Do 3sσ and 4fσ cross in CB¹⁰⁺?

An electron in ℝ³ has H = −½Δ − 6/r_A − 5/r_B in atomic units, with A and B fixed R apart. In ξ = (r_A+r_B)/R and η = (r_B−r_A)/R, the level 3sσ has axial angular momentum m = 0, 2 nodes in ξ and no node in η, and 4fσ has m = 0, no node in ξ and 3 nodes in η (the names are those of the united atom). Are their energies E(R) ever equal?

Bounds are rounded outwards (lower ones down, upper ones up). The column "apart by at least" and the percentage come from the printed bounds.

3sσ starts from charge 11's 3s as −121/18 + (2420/27)R². At large R, 3sσ becomes A's n = 3 parabolic state with n₁ = 2, n₂ = 0, at −2. There it is about −2 − 5/R + 15/(2R²).
4fσ starts from charge 11's 4f as −121/32 − 0.3601R². 1sσ, 2pσ, 3dσ and 4fσ never cross, so at large R they end at −18 (n = 1 on A), −25/2 (n = 1 on B), −9/2 (n = 2 on A) and −25/8 (n = 2 on B), 4fσ with parabolic numbers n₁ = 0, n₂ = 1. There it is about −25/8 − 6/R − 18/(5R²).
These series put 3sσ lower at small R and 4fσ lower at large R.

With E = −2p²/R², 2r_Ar_B(H−E) is the sum of X = −∂(ξ²−1)∂ + p²(ξ²−1) − 11Rξ on ξ > 1 and Y = −∂(1−η²)∂ + p²(1−η²) − Rη on |η| < 1. 3sσ pairs X's third eigenvalue α with Y's lowest β, and 4fσ the lowest with the fourth. As α + β grows with p and vanishes at the level, a level is above a trial energy exactly when its α + β > 0 there. On Laguerre and Legendre series, X and Y are diagonal plus a sum of squares. Dropping the squares beyond a cut gives exact floors under α and β, and zeroing the coefficients beyond it gives ceilings.
At R = 0.8 and p = 1.17, 3sσ has α ≤ −1.4 and β ≤ 0.8, so α + β ≤ −0.6; 4fσ has α ≥ −12.2 and β ≥ 12.6, so α + β ≥ 0.4. So 3sσ < −2(1.17/0.8)² < 4fσ.
At R = 1.2 and p = 1.75, 3sσ has α ≥ −0.5 and β ≥ 1.5, so α + β ≥ 1; 4fσ has α ≤ −14.2 and β ≤ 13.6, so α + β ≤ −0.6. So 4fσ < −2(1.75/1.2)² < 3sσ.
Hence they cross between 0.8 and 1.2. At 1.2, cuts at N Laguerre and L Legendre terms give:
N | L | 4fσ | 3sσ | apart by at least | time
4 | 5 | [−5.23, −4.57] | [−4.02, −4.01] | 0.55 | 9 ms
4 | 7 | [−4.595, −4.593] | [−4.017, −4.016] | 0.576 | 9 ms

Bisecting [0.8, 1.2], with cuts that enclose each level to 1/30 of their difference before rounding:
R | 3sσ | 4fσ | lower | N, L (each the larger of the two levels')
1 | [−4.229, −4.228] | [−4.282, −4.279] | 4fσ | 4, 6
0.9 | [−4.36, −4.35] | [−4.17, −4.15] | 3sσ | 4, 6
0.95 | [−4.290, −4.288] | [−4.218, −4.216] | 3sσ | 4, 6
0.98 | [−4.2524, −4.2523] | [−4.2537, −4.2535] | 4fσ | 5, 8
0.96 | [−4.278, −4.276] | [−4.230, −4.228] | 3sσ | 4, 6
0.97 | [−4.265, −4.264] | [−4.242, −4.240] | 3sσ | 5, 7
0.975 | [−4.259, −4.258] | [−4.248, −4.247] | 3sσ | 5, 7
0.978 | [−4.2549, −4.2547] | [−4.2511, −4.2510] | 3sσ | 5, 8
A crossing lies in [0.978, 0.98], a range of 0.20%. The product RE falls as R grows, by the virial theorem, so the energy there is between 0.98×(−4.2524)/0.978 ≥ −4.262 and 0.978×(−4.2547)/0.98 ≤ −4.246, using long cuts for 3sσ's floor at 0.98 and its ceiling at 0.978.

There, uncertified, 3sσ has kinetic energy 3.07, ⟨ξ⟩ = 2.43 and ⟨η⟩ = 0.42 in its eigenfunctions of X and Y, and 4fσ has 5.50, 2.22 and −0.02, so the slopes differ by 2.43/0.978 ≈ 2.5. Both have m = 0, yet the non-crossing rule fails, because α is a further conserved quantity: about −1.07 for 3sσ and −13.0 for 4fσ.

Since RE falls, on a stretch [x, y] the difference 3sσ − 4fσ is at least (y × 3sσ's floor at y − x × 4fσ's ceiling at x)/y:
on [1.75, 2.5], (1.75×5.4 − 2.5×3.3)/2.5 ≥ 0.480;
on [1.4, 1.75], (1.4×4.9 − 1.75×3.7)/1.75 ≥ 0.220;
on [1.24, 1.4], (1.24×4.6 − 1.4×3.9)/1.4 ≥ 0.174;
on [1.2, 1.24], (1.2×4.59 − 1.24×3.98)/1.24 ≥ 0.461.
That excludes a crossing from 1.2 to 2.5.